Extended Bose–Hubbard model on the chain of linked squares at filling 1

Each site of the infinite chain of linked squares (rings ABAB, each joined to the next by a link between A sites) holds any number of bosons, n = b†b. An A site (1/2 of all) has 2 ring bonds and 1 link bond, and a B site has 2 ring bonds.
H = −Σ_ring K_ij − ¼ Σ_link K_ij + 10 Σ_ring n_i n_j + (5/2) Σ_link n_i n_j + Σ u_i, with K_ij = b_i†b_j + h.c. and u = 10n(n − 1).
Bound e, the lowest energy per site at mean density ⟨n⟩ = 1.

Bounds and percentage ranges are rounded outwards (lower ends down, upper ends up). Gaps and other percentages come from the printed numbers.

Anderson's bound writes H as a sum of overlapping cluster Hamiltonians h, each at least its lowest level. A chemical potential handles the density: replacing u by v = u − 19n shifts e by −19. Each h conserves N = Σ n, so small N can be diagonalized (levels at or near the minimum are rounded down, to certified floors). For the tail of large N, h is bounded by a sum of one-site floors, since ±K_ij ≤ n_i + n_j, and n_i n_j ≥ 0.
A ring bond, from A to B, has h = −K₁₂ + 10n₁n₂ + (4/9)v₁ + ½v₂. On |0, 2⟩, |1, 1⟩, |2, 0⟩ it is [−9, −√2, 0; −√2, −143/18, −√2; 0, −√2, −8]. For N = 0…5 the lowest levels are 0, −10.103, −10.3207, −0.818, 17.861, 45.224. For whole n the floor is (40/9)n² − (125/9)n ≥ 10n − 95/3 on A and 5n² − 15.5n ≥ 10n − 31.5 on B, so h ≥ 10N − 379/6, which is at least −3.1667 from N = 6 on.
A link bond has h = −¼K₁₂ + (5/2)n₁n₂ + (1/9)(v₁ + v₂). On |1, 1⟩, |2, 0⟩ (symmetrized) it is [−31/18, −1/2; −1/2, −2]. For N = 0…5 the lowest levels are 0, −2.361, −2.3801, −0.073, 4.526, 11.358. For whole n the floor is (10/9)n² − (125/36)n ≥ 3n − 113/12 on each end, so h ≥ 3N − 113/6, which is at least −0.8334 from N = 6 on.
So e ≥ 19 − 10.3207 + 1/4 × (−2.3801) ≥ 8.084.

For the star of bonds around an A site, let h be 0.62u − 14.68n at the centre, plus the mean of 0.36u − 12.13n − 1.06K + 9.8n n_centre over its 2 ring neighbours, plus 0.01u − 0.3n − 0.125K + 1.25n n_centre for its link neighbour. For N = 0…9 the lowest levels are 0, −14.746, −17.653, −17.69, −17.529, −17.68, −17.7021, −17.556, −17.225, −16.704, and none is below −15.989 from there to N = 24. For whole n the floor is 6.2n² − 22.065n ≥ 2.8n − 24.93 on the centre, 1.8n² − 8.395n ≥ 2.8n − 17.385 on each of 2 tips and 0.1n² − 0.525n ≥ 2.8n − 27.625 on one tip, so h ≥ 2.8N − 87.325, which is at least −17.325 from N = 25 on.
For the star of bonds around a B site, let h be 0.64u − 17.65n at the centre, plus the mean of 0.37u − 14.8n − 0.94K + 10.2n n_centre over its 2 ring neighbours. For N = 0…5 the lowest levels are 0, −17.693, −22.8184, −22.799, −22.809, −22.702, and none is below −22.375 from there to N = 12. For whole n the floor is 6.4n² − 24.99n ≥ 10n − 47.37 on the centre and 1.85n² − 9.72n ≥ 10n − 52.35 on each of 2 tips, so h ≥ 10N − 152.07, which is at least −22.07 from N = 13 on.
The stars add up to H with u replaced by u − 29.78n, so e ≥ 29.78 + 1/2 × (−17.7021) + 1/2 × (−22.8184) ≥ 9.519.

Trial states bound e from above. The best Gutzwiller product of one-site states that was found has n = 1. On-site energy 0, neighbours' interaction 10.625 and hopping 0 give e ≤ 10.625. Products of clusters of 2 sites, holding 1/2 of the ring bonds, give 10.420. A pair gas starts from n = 1 everywhere, with energy 10.625. Exciting a bond to (|2, 0⟩ + |0, 2⟩)/√2 costs Δ = 10 and 35/2, with matrix element τ = 2 and 1/2 on ring and link bonds. Let ψ be the square root of a distribution that excites disjoint bonds with weight y² each, y = 0.18 and 0.026. As ψ ≥ 0 and no off-diagonal element of H is positive, other hops can be dropped, and a bond that is excited with probability w adds at most w(Δ − 2τ/y). The monomer–dimer recursion gives w ≥ 0.02953 and 0.0005980. With 1 and 1/4 bonds per site that adds at most −0.364, so e ≤ 10.261. Matrix-product states of bond dimension 2, 4, 8 and 12 give 10.451, 9.660, 9.621 and 9.620.

In the table, a cluster's bonds first have equal weights within a class, each with its share of its ends. Then each u, n, K_ij and n_i n_j gets its own weight. The chemical potential is optimized for every entry. Sectors up to the listed N (lower for a row's smaller clusters) are certified one by one, on symmetric states, which hold the lowest level by Perron–Frobenius. A double star is a bond and every bond that touches it. 'With all neighbours' adds every adjacent site, and all bonds among them. An asterisk means that the tail's floor is reached, so a higher N could do better. Gaps from the reweighted bounds to 9.620 are relative to T = 0.762, the size of the hopping energy in the matrix-product state.
clusters | sites | N ≤ | states in the largest sector | e ≥ (equal) | e ≥ (reweighted) | gap | seconds
bonds | 2, 2 | 24 | 25 | 8.087 | 8.088 | 201% | 0.3
stars | 4, 3 | 26 | 1925 | 8.928 | 9.533 | 11% | 4
4-rings + link bonds | 4, 2 | 15 | 240 | 9.076 | 9.449 | 22% | 0.7
double stars | 5, 6 | 28 | 34644 | 9.229 | 9.577* | 5.6% | 87
bonds with all neighbours | 5, 6 | 28 | 34644 | 9.274 | 9.593* | 3.5% | 28
4-rings with all neighbours | 6 | 28 | 64464 | 9.202 | 9.574* | 6.0% | 110

For the bonds with all neighbours, leaving the weights of n, of u or of the bonds unoptimized gives 9.480, 9.562 or 9.578. With all weights free, also making equivalent sites agree on every P(n) up to n = 4 gives 9.596. Thus 9.596 ≤ e ≤ 9.620, and the Gutzwiller bound is too high by 131% to 136% of T.

With the hopping scaled by s, using reweighted stars:
s | e ≥ | Gutzwiller e ≤ | its largest |⟨b⟩|
1/4 | 9.965 | 10.625 | 0
1/2 | 9.876 | 10.625 | 0
3/4 | 9.729 (limited by the tail) | 10.625 | 0
5/4 | 9.295 | 10.625 | 0
3/2 | 9.023 | 10.625 | 0
2 | 8.391 | 10.466 | 0.58
As e is concave in s, the true hopping energy at s = 1 is at least (9.023 − 9.62)/0.5 = −1.194 and at most (9.62 − 9.876)/0.5 = −0.512.